Bounds along a uniform stretch of Be₂H⁷⁺ (isosceles triangle with apex angle 90°)

Two electrons move in the continuum around fixed nuclei: Be(1) and Be(2) are each a distance R from H, at an angle of 90°. In atomic units Ĥ = h₁ + h₂ + 1/r₁₂ + 19.3137…/R, with h = −∇²/2 − 4/r_Be(1) − 1/r_H − 4/r_Be(2), and the last term of Ĥ is the Coulomb energy among the centres. The point group is C2v, with Be(1) at (0, 0.71, −0.08)R, H at (0, 0, 0.63)R and Be(2) at (0, −0.71, −0.08)R. Enclose the lowest singlet and triplet at R = 0.5, 0.8 and 1.5, and the two-electron levels between those sizes.

Bounds are rounded outwards (lower ones down, upper ones up), with a²L rounded down and the tangents' coefficients up. Gaps come from the printed numbers.

Certified lower bounds on the lowest few levels of h are:

R | 1a₁ | 1b₂ | 2a₁ | 3a₁ | 1b₁
0.5 | −17.220 | −12.956 | −8.089 | −6.256 | −7.668
0.8 | −13.455 | −12.217 | −7.033 | −5.882 | −6.416
1.5 | −10.596 | −10.548 | −5.752 | −4.861 | −4.705

The electrons' repulsion is positive, so filling those levels gives a lower bound, called bare. Bazley's bound restores part of the repulsion, by the Cauchy–Schwarz inequality 1/r₁₂ ≥ (Q r₁₂ Q)⁻¹ on a set Q of orbital pairs. Correlated Gaussians give the upper bound. If that lies below Bazley's bound ρ on the next level of the same symmetry (or a later one, if several are treated together), their residual, weighted by the inverse kinetic energy, gives a third lower bound (Temple and Lehmann). The lowest singlet has no node and so is totally symmetric, while for other spins the lower bounds are taken over every symmetry and Gaussians are tried in the likeliest. The leading configurations' weights are uncertified. These first tables omit the Coulomb energy among the centres, and give in brackets the gap to the upper bound as a share of the trial function's mean electron repulsion W.

R | lowest singlet found | W | bare | Bazley | ρ | best enclosure
0.5 | ¹A₁ (1a₁)² 99% | 2.047 | −34.440 | −32.411 (6.2%) | −24.121 | [−32.2842269, −32.2842126] (0.00070%)
0.8 | ¹A₁ (1a₁)² 92%, (1b₂)² 6% | 1.289 | −26.910 | −25.480 (5.2%) | −22.749 | [−25.4127970, −25.4127626] (0.0027%)
1.5 | ¹A₁ (1a₁)² 53%, (1b₂)² 47% | 0.481 | −21.192 | −20.665 (2.1%) | −19.041 | [−20.6550269, −20.6549740] (0.011%)

R | lowest triplet found | W | bare | Bazley | ρ | best enclosure
0.5 | ³B₂ 1a₁ 1b₂ over 99% | 1.360 | −30.176 | −28.821 (1.9%) | −21.321 | [−28.7955876, −28.7955731] (0.0011%)
0.8 | ³B₂ 1a₁ 1b₂ over 99% | 0.931 | −25.672 | −24.738 (2.4%) | −18.245 | [−24.7157239, −24.7156788] (0.0048%)
1.5 | ³B₂ 1a₁ 1b₂ over 99% | 0.480 | −21.144 | −20.664 (2.2%) | −15.55 | [−20.6534496, −20.6534375] (0.0025%)

R | triplet − singlet with Bazley's bounds | with the best
0.5 | [3.4632126, 3.6154269] | [3.4886250, 3.4886538]
0.8 | [0.6747626, 0.7643212] | [0.6970387, 0.6971182]
1.5 | [−0.0090260, 0.0115625] | [0.0015244, 0.0015894]

Scaling lengths by R turns R²Ĥ into a kinetic energy plus R times a fixed potential, so for the total energy R²E is concave. At each size a, adding the centres' unrounded energy gives totals L ≤ E ≤ U. Chords of a²L bound R²E from below, and the trial function, of kinetic energy T, gives the tangent a²T + a(U − T)R from above. U is raised by 0.0001, which covers the rounding of T for R ≥ a/2.

a | singlet [L, U] | T | a²L | tangent | halfway to the next size
0.5 | [6.3431, 6.3434] | 15.2420 | 1.5857 | 3.8105 − 4.4493R | E(0.65) ∈ [0.9, 2.2]
0.8 | [−1.2707, −1.2705] | 13.7091 | −0.8133 | 8.7739 − 11.9836R | E(1.15) ∈ [−7.0, −3.8]
1.5 | [−7.7793, −7.7790] | 15.9178 | −17.5035 | 35.8151 − 35.5452R | —

a | triplet [L, U] | T | a²L | tangent | halfway to the next size
0.5 | [9.8318, 9.8320] | 19.9667 | 2.4579 | 4.9917 − 5.0673R | E(0.65) ∈ [2.4, 4.1]
0.8 | [−0.5736, −0.5734] | 16.5755 | −0.3672 | 10.6084 − 13.7191R | E(1.15) ∈ [−6.8, −3.9]
1.5 | [−7.7777, −7.7775] | 15.9389 | −17.4999 | 35.8626 − 35.5746R | —